Bazley against Temple for masses 2, 1 and 5 and charges −1, −1 and 20

In the 3D continuum (ħ = 1), three particles with masses 2, 1 and 5 and charges −1, −1 and 20 have
H = p₁²/4 + p₂²/2 + p₃²/10 + 1/r₁₂ − 20/r₁₃ − 20/r₂₃.
E is the bottom of the spectrum at zero total momentum.

Final and intermediate bounds are rounded outwards (lower ones down, upper ones up), with the masses around a fixed centre rounded up. Gaps come from the printed bounds.

1. Bazley's projection. Since p₃² = (p₁ + p₂)² = p₁²/3 − p₂²/2 + (3/2)((2/3)p₁ + p₂)², the kinetic energy is at least that of masses 1.77 and 10/9 around a fixed centre. Without 1/r₁₂ the ground state is exp(−35.4r₁₃ − 200r₂₃/9), at −354 − 2000/9 = −5186/9, and the next level is 500/3 higher. That alone gives E ≥ −576.23. The bare ground state has ⟨r₁₂⟩ = 3/70.8 + 3/(400/9) − (3·35.4² + 7·35.4·(200/9) + 3·(200/9)²)/(2·(2593/45)³) ≤ 0.08179, so by Cauchy–Schwarz 1/r₁₂ is at least 1/0.08179 times its projector. That lifts this one state and leaves the next level where it is.
E ≥ −5186/9 + min(1/0.08179, 500/3) ≥ −564.00. It also shows that H's second level is at least −409.56.

2. Unscreened exponents. For ψ = exp(−28.6r₁₃ − 16.7r₂₃),
Hψ/ψ = −453.62 + 0.02/r₁₃ + 0.04/r₂₃ + 1/r₁₂ − 95.524·cos θ, with θ the angle at 3.
1/r₁₃ has mean and standard deviation 28.6, and 1/r₂₃ has 16.7; cos θ has mean 0 and variance 1/3. These are independent. Particle 2's cloud has the potential 1/r − (16.7 + 1/r)e^(−33.4r), and ⟨1/r₁₂²⟩ = ∫k dk/((1 + k²/3271.84)(1 + k²/1115.56))².
⟨1/r₁₂⟩ = 28.6·16.7·(28.6² + 3·28.6·16.7 + 16.7²)/45.3³ ≈ 12.997464
⟨1/r₁₂²⟩ = 2·477.62²·1096.85/539.07² − 8·477.62⁴·ln(28.6/16.7)/539.07³ ≈ 292.30774, so Var(1/r₁₂) ≈ 123.37
⟨1/(r₁₂r₁₃)⟩ = 28.6²·16.7·62/45.3² ≈ 412.70889, so their covariance is about 40.981
⟨1/(r₁₂r₂₃)⟩ = 16.7²·28.6·73.9/45.3² ≈ 287.24138, so their covariance is about 70.184
⟨cos θ/r₁₂⟩ = 477.62²/45.3³ ≈ 2.4540
H's mean is −453.62 + 0.02·28.6 + 0.04·16.7 + 12.997464, between −439.39 and −439.38, so E ≤ −439.38. Its variance, about (0.02·28.6)² + (0.04·16.7)² + 95.524²/3 + 123.37 + 0.04·40.981 + 0.08·70.184 − 191.048·2.4540, is at most 2705.
Temple's inequality, mean − variance/(second level − mean), gives E ≥ −439.39 − 2705/(439.38 − 409.56) ≥ −530.11.

3. Screened exponents. For ψ = exp(−28.4r₁₃ − 16.2r₂₃),
Hψ/ψ = −439.76 − 0.12/r₁₃ − 0.56/r₂₃ + 1/r₁₂ − 92.016·cos θ.
1/r₁₃ has mean and standard deviation 28.4, and 1/r₂₃ has 16.2.
⟨1/r₁₂⟩ = 28.4·16.2·(28.4² + 3·28.4·16.2 + 16.2²)/44.6³ ≈ 12.70165
⟨1/r₁₂²⟩ = 2·460.08²·1069/544.12² − 8·460.08⁴·ln(28.4/16.2)/544.12³ ≈ 279.4763, so Var(1/r₁₂) ≈ 118.14
⟨1/(r₁₂r₁₃)⟩ = 28.4²·16.2·60.8/44.6² ≈ 399.3793, so their covariance is about 38.652
⟨1/(r₁₂r₂₃)⟩ = 16.2²·28.4·73/44.6² ≈ 273.5278, so their covariance is about 67.761
⟨cos θ/r₁₂⟩ = 460.08²/44.6³ ≈ 2.3860
H's mean is −439.76 − 0.12·28.4 − 0.56·16.2 + 12.70165, between −439.54 and −439.53, so E ≤ −439.53. Its variance, about (0.12·28.4)² + (0.56·16.2)² + 92.016²/3 + 118.14 − 0.24·38.652 − 1.12·67.761 − 184.032·2.3860, is at most 2511.
Temple's inequality gives E ≥ −439.54 − 2511/(439.53 − 409.56) ≥ −523.33.

Result: −523.33 ≤ E ≤ −439.53. Relative to the trial state's total binding, 439.53, the gaps are 31.1% (no repulsion), 28.3% (Bazley), 20.6% (Temple, unscreened exponents) and 19.1% (Temple, screened exponents). A large basis gives −443.06 (uncertified), 80.27 above the lower bound and 3.53 below the upper. By Eckart's inequality, the ground state's weight in exp(−28.4r₁₃ − 16.2r₂₃) is at least (439.53 − 409.56)/(523.33 − 409.56) ≥ 0.26.

Second case. Three particles with masses 2, 1 and 5 and charges −1/2, −1 and 20 have
H = p₁²/4 + p₂²/2 + p₃²/10 + 1/(2r₁₂) − 10/r₁₃ − 20/r₂₃.

1. Bazley's projection. Dropping p₃²/10 leaves the masses 2 and 1 around a fixed centre. Without 1/(2r₁₂) the ground state is exp(−20r₁₃ − 20r₂₃), at −100 − 200 = −300, and the next level is 75 higher. That alone gives E ≥ −300. The bare ground state has ⟨r₁₂⟩ = 35/(16·20) = 7/64, so by Cauchy–Schwarz 1/(2r₁₂) is at least (1/2)/(7/64) times its projector.
E ≥ −300 + min((1/2)/(7/64), 75) = −2068/7 ≥ −295.429. It also shows that H's second level is at least −225.

2. Unscreened exponents. For ψ = exp(−14.3r₁₃ − 16.7r₂₃),
Hψ/ψ = −238.9055 + 0.01/r₁₃ + 0.04/r₂₃ + 1/(2r₁₂) − 47.762·cos θ, with θ the angle at 3.
1/r₁₃ has mean and standard deviation 14.3, and 1/r₂₃ has 16.7; cos θ has mean 0 and variance 1/3. These are independent. Particle 2's cloud has the potential 1/r − (16.7 + 1/r)e^(−33.4r), and ⟨1/r₁₂²⟩ = ∫k dk/((1 + k²/817.96)(1 + k²/1115.56))².
⟨1/r₁₂⟩ = 14.3·16.7·(14.3² + 3·14.3·16.7 + 16.7²)/31³ ≈ 9.617892
⟨1/r₁₂²⟩ = 2·238.81²·483.38/74.4² − 8·238.81⁴·ln(16.7/14.3)/74.4³ ≈ 158.0626, so Var(1/r₁₂) ≈ 65.559
⟨1/(r₁₂r₁₃)⟩ = 14.3²·16.7·47.7/31² ≈ 169.5054, so their covariance is about 31.970
⟨1/(r₁₂r₂₃)⟩ = 16.7²·14.3·45.3/31² ≈ 187.9939, so their covariance is about 27.375
⟨cos θ/r₁₂⟩ = 238.81²/31³ ≈ 1.9143
H's mean is −238.9055 + 0.01·14.3 + 0.04·16.7 + (1/2)·9.617892, between −233.286 and −233.285, so E ≤ −233.285. Its variance, about (0.01·14.3)² + (0.04·16.7)² + 47.762²/3 + (1/4)·65.559 + 0.01·31.970 + 0.04·27.375 − 47.762·1.9143, is at most 687.3.
Temple's inequality, mean − variance/(second level − mean), gives E ≥ −233.286 − 687.3/(233.285 − 225) ≥ −316.244.

3. Screened exponents. For ψ = exp(−14r₁₃ − 16.6r₂₃),
Hψ/ψ = −233.936 − 0.2/r₁₃ − 0.08/r₂₃ + 1/(2r₁₂) − 46.48·cos θ.
1/r₁₃ has mean and standard deviation 14, and 1/r₂₃ has 16.6.
⟨1/r₁₂⟩ = 14·16.6·(14² + 3·14·16.6 + 16.6²)/30.6³ ≈ 9.479757
⟨1/r₁₂²⟩ = 2·232.4²·471.56/79.56² − 8·232.4⁴·ln(16.6/14)/79.56³ ≈ 153.5925, so Var(1/r₁₂) ≈ 63.727
⟨1/(r₁₂r₁₃)⟩ = 14²·16.6·47.2/30.6² ≈ 164.0073, so their covariance is about 31.291
⟨1/(r₁₂r₂₃)⟩ = 16.6²·14·44.6/30.6² ≈ 183.7538, so their covariance is about 26.390
⟨cos θ/r₁₂⟩ = 232.4²/30.6³ ≈ 1.8850
H's mean is −233.936 − 0.2·14 − 0.08·16.6 + (1/2)·9.479757, between −233.325 and −233.324, so E ≤ −233.324. Its variance, about (0.2·14)² + (0.08·16.6)² + 46.48²/3 + (1/4)·63.727 − 0.2·31.291 − 0.08·26.390 − 46.48·1.8850, is at most 649.7.
Temple's inequality gives E ≥ −233.325 − 649.7/(233.324 − 225) ≥ −311.377.

Result: −295.429 ≤ E ≤ −233.324. Relative to the trial state's total binding, 233.324, the gaps are 28.6% (no repulsion), 26.6% (Bazley), 35.5% (Temple, unscreened exponents) and 33.5% (Temple, screened exponents). A large basis gives −235.086 (uncertified). By Eckart's inequality, the ground state's weight in exp(−14r₁₃ − 16.6r₂₃) is at least (233.324 − 225)/(295.429 − 225) ≥ 0.11.

Third case. Three particles with masses 2, 1 and 5 and charges −3/4, −1 and 20 have
H = p₁²/4 + p₂²/2 + p₃²/10 + 3/(4r₁₂) − 15/r₁₃ − 20/r₂₃.

1. Bazley's projection. Since p₃² = (p₁ + p₂)² = p₁²/5 − p₂²/4 + (5/4)(0.8p₁ + p₂)², the kinetic energy is at least that of masses 1.86 and 1.06 around a fixed centre. Without 3/(4r₁₂) the ground state is exp(−27.9r₁₃ − 21.2r₂₃), at −837/4 − 212 = −1685/4, and the next level is 2511/16 higher. That alone gives E ≥ −421.25. The bare ground state has ⟨r₁₂⟩ = 3/55.8 + 3/42.4 − (3·27.9² + 7·27.9·21.2 + 3·21.2²)/(2·49.1³) ≤ 0.09147, so by Cauchy–Schwarz 3/(4r₁₂) is at least (3/4)/0.09147 times its projector.
E ≥ −1685/4 + min((3/4)/0.09147, 2511/16) ≥ −413.051. It also shows that H's second level is at least −264.313.

2. Unscreened exponents. For ψ = exp(−21.4r₁₃ − 16.7r₂₃),
Hψ/ψ = −327.62 − 0.02/r₁₃ + 0.04/r₂₃ + 3/(4r₁₂) − 71.476·cos θ, with θ the angle at 3.
1/r₁₃ has mean and standard deviation 21.4, and 1/r₂₃ has 16.7; cos θ has mean 0 and variance 1/3. These are independent. Particle 2's cloud has the potential 1/r − (16.7 + 1/r)e^(−33.4r), and ⟨1/r₁₂²⟩ = ∫k dk/((1 + k²/1831.84)(1 + k²/1115.56))².
⟨1/r₁₂⟩ = 21.4·16.7·(21.4² + 3·21.4·16.7 + 16.7²)/38.1³ ≈ 11.68938
⟨1/r₁₂²⟩ = 2·357.38²·736.85/179.07² − 8·357.38⁴·ln(21.4/16.7)/179.07³ ≈ 233.9120, so Var(1/r₁₂) ≈ 97.270
⟨1/(r₁₂r₁₃)⟩ = 21.4²·16.7·54.8/38.1² ≈ 288.7185, so their covariance is about 38.566
⟨1/(r₁₂r₂₃)⟩ = 16.7²·21.4·59.5/38.1² ≈ 244.6323, so their covariance is about 49.420
⟨cos θ/r₁₂⟩ = 357.38²/38.1³ ≈ 2.3093
H's mean is −327.62 − 0.02·21.4 + 0.04·16.7 + (3/4)·11.68938, between −318.613 and −318.612, so E ≤ −318.612. Its variance, about (0.02·21.4)² + (0.04·16.7)² + 71.476²/3 + (9/16)·97.270 − 0.03·38.566 + 0.06·49.420 − 107.214·2.3093, is at most 1513.
Temple's inequality, mean − variance/(second level − mean), gives E ≥ −318.613 − 1513/(318.612 − 264.313) ≥ −346.478.

3. Screened exponents. For ψ = exp(−21.2r₁₃ − 16.4r₂₃),
Hψ/ψ = −318.68 − 0.16/r₁₃ − 0.32/r₂₃ + 3/(4r₁₂) − 69.536·cos θ.
1/r₁₃ has mean and standard deviation 21.2, and 1/r₂₃ has 16.4.
⟨1/r₁₂⟩ = 21.2·16.4·(21.2² + 3·21.2·16.4 + 16.4²)/37.6³ ≈ 11.52084
⟨1/r₁₂²⟩ = 2·347.68²·718.4/180.48² − 8·347.68⁴·ln(21.2/16.4)/180.48³ ≈ 227.2643, so Var(1/r₁₂) ≈ 94.535
⟨1/(r₁₂r₁₃)⟩ = 21.2²·16.4·54/37.6² ≈ 281.5358, so their covariance is about 37.294
⟨1/(r₁₂r₂₃)⟩ = 16.4²·21.2·58.8/37.6² ≈ 237.1511, so their covariance is about 48.209
⟨cos θ/r₁₂⟩ = 347.68²/37.6³ ≈ 2.2740
H's mean is −318.68 − 0.16·21.2 − 0.32·16.4 + (3/4)·11.52084, between −318.680 and −318.679, so E ≤ −318.679. Its variance, about (0.16·21.2)² + (0.32·16.4)² + 69.536²/3 + (9/16)·94.535 − 0.24·37.294 − 0.48·48.209 − 104.304·2.2740, is at most 1435.
Temple's inequality gives E ≥ −318.680 − 1435/(318.679 − 264.313) ≥ −345.076.

Result: −345.076 ≤ E ≤ −318.679. Relative to the trial state's total binding, 318.679, the gaps are 32.2% (no repulsion), 29.6% (Bazley), 8.7% (Temple, unscreened exponents) and 8.3% (Temple, screened exponents). A large basis gives −321.446 (uncertified). By Eckart's inequality, the ground state's weight in exp(−21.2r₁₃ − 16.4r₂₃) is at least (318.679 − 264.313)/(345.076 − 264.313) ≥ 0.67.